Rydberg blockade on a 21-site patch of the kagome lattice, at detuning Δ = 4

21 atoms sit on a triangular grid of spacing 1 (dots are empty):
   .   1   .   2   .   .
 .   3   4   5   6   7   .
   8   .   9   .  10   .
11  12  13  14  15  16  17
   .  18   .  19   .  20
 .   .  21   .   .   .   .
A radius of 1.9 blockades 56 pairs. No such pair may be doubly excited. In units of half the Rabi frequency, H = −Σ σˣᵢ − Δk on the allowed configurations, where k counts excited atoms and Δ = 4. Bound the lowest energy E₀.

Bounds, including those on Hψ/ψ, ⟨k⟩ and the cliques' levels, are rounded outwards (lower ones down, upper ones up) unless marked ≈. Widths come from the printed bounds.

Keeping the blockade only inside the cliques {1,3,4}, {2,7}, {5,6,9}, {8,11,12}, {10,14,15}, {13,19,21}, {16,17,20}, {18} enlarges the space, which can only lower the energy. Each clique is then a superatom whose drive grows as √size, with lowest level −(4 + √(16 + 4×3))/2 > −4.646, −(4 + √(16 + 4×2))/2 > −4.45 and −(4 + √(16 + 4×1))/2 > −4.237, so E₀ ≥ −6×4.646 − 4.45 − 4.237 = −36.563.

Off-diagonal elements are ≤ 0, so E₀ ≥ min Hψ/ψ for any ψ > 0 (Barta). The N(k) configurations with k excitations leave at most F(k) atoms free to be excited. Take ψ = 1.74ᵏ. Then Hψ/ψ (last column) is lowest for an excited set that leaves the most free:
k | N | such a set | its free atoms | F | −k/1.74 − 4k − 1.74F ≥
0 | 1 | {} | {1…21} | 21 | −36.54
1 | 21 | {1} | {2,6…21} | 17 | −34.16
2 | 154 | {1,2} | {8…21} | 14 | −33.51
3 | 501 | {1,2,8} | {9,10,14…21} | 10 | −31.13
4 | 769 | {1,2,10,20} | {8,9,11,12,13,18,19,21} | 8 | −32.22
5 | 550 | {1,2,8,9,18} | {10,16,17,19,20} | 5 | −31.58
6 | 164 | {1,2,8,9,10,20} | {18,19,21} | 3 | −32.67
7 | 16 | {1,2,8,9,10,18,19} | {20} | 1 | −33.77
8 | 1 | {1,2,8,9,10,18,19,20} | {} | 0 | −36.6
So this ψ gives E₀ ≥ −36.60. From above, ψ = 9.2ᵏ weights the rows by N×84.64ᵏ, mostly k = 6 (1.89%), k = 7 (15.59%) and k = 8 (82.45%). The unrounded weights give ⟨k⟩ ≥ 7.804, so E₀ ≤ −(4 + 2/9.2)⟨k⟩ ≤ −32.91.

Now let ψ be any function of k. Barta gives E₀ ≥ −34.27 if every ratio r(k) = ψ(k+1)/ψ(k) has F(k)r(k) ≤ 34.27 − 4k − k/r(k−1). Rounding each down:
  r(0) = 34.27/21 → 1.631
  r(1) = (34.27 − 4 − 1/1.631)/17 → 1.744
  r(2) = (34.27 − 8 − 2/1.744)/14 → 1.794
  r(3) = (34.27 − 12 − 3/1.794)/10 → 2.059
  r(4) = (34.27 − 16 − 4/2.059)/8 → 2.04
  r(5) = (34.27 − 20 − 5/2.04)/5 → 2.363
  r(6) = (34.27 − 24 − 6/2.363)/3 → 2.576
  r(7) = (34.27 − 28 − 7/2.576)/1 → 3.552
and finally 34.27 − 32 − 8/3.552 ≈ 0.018 ≥ 0. This is a tridiagonal eigenproblem with squared off-diagonals (k+1)F(k) = 21, 34, 42, 40, 40, 30, 21, 8. Rayleigh's upper bound replaces F(k) by its mean (k+1)N(k+1)/N(k), giving 21, 2²×154/21 ≈ 29.3, 3²×501/154 ≈ 29.3, 4²×769/501 ≈ 24.6, 5²×550/769 ≈ 17.9, 6²×164/550 ≈ 10.7, 7²×16/164 ≈ 4.78, 8²×1/16 ≈ 4.00.

Barta's and Rayleigh's bounds, each optimized separately, with parameters counted after symmetry and widths relative to the 1.8912 that driving provably gains below −32:
  ψ(k), from the two tridiagonal eigenvalues (8 parameters): [−34.2601, −32.9242], 71%
  a factor per excited atom (21 parameters, 0.2 s): [−34.6864, −33.8911], 42%
  × a function of k (28 parameters, 0.2 s): [−33.9641, −33.8911], 3.9%
  × a factor per free atom (49 parameters, 2 s): [−33.8923, −33.8912], 0.058%
  eigenvector (all 2177 configurations): [−33.8913, −33.8912]

With 49 parameters, the ψ found by minimizing ⟨H⟩ has min Hψ/ψ ≈ −40.00, while Barta's best ψ has ⟨H⟩ ≈ −33.89102.

Eigenvectors also give E₀ ≥ −32.0036 at Δ = 3.75 and −35.7904 at 4.25. By concavity in Δ, the ground state's ⟨k⟩ lies between 4(33.8912 − 32.0036) = 7.5504 and 4(35.7904 − 33.8912) = 7.5968. So a measurement finds the one maximum independent set with probability ≥ ⟨k⟩ − 7 ≥ 0.5504 (numerically 0.65).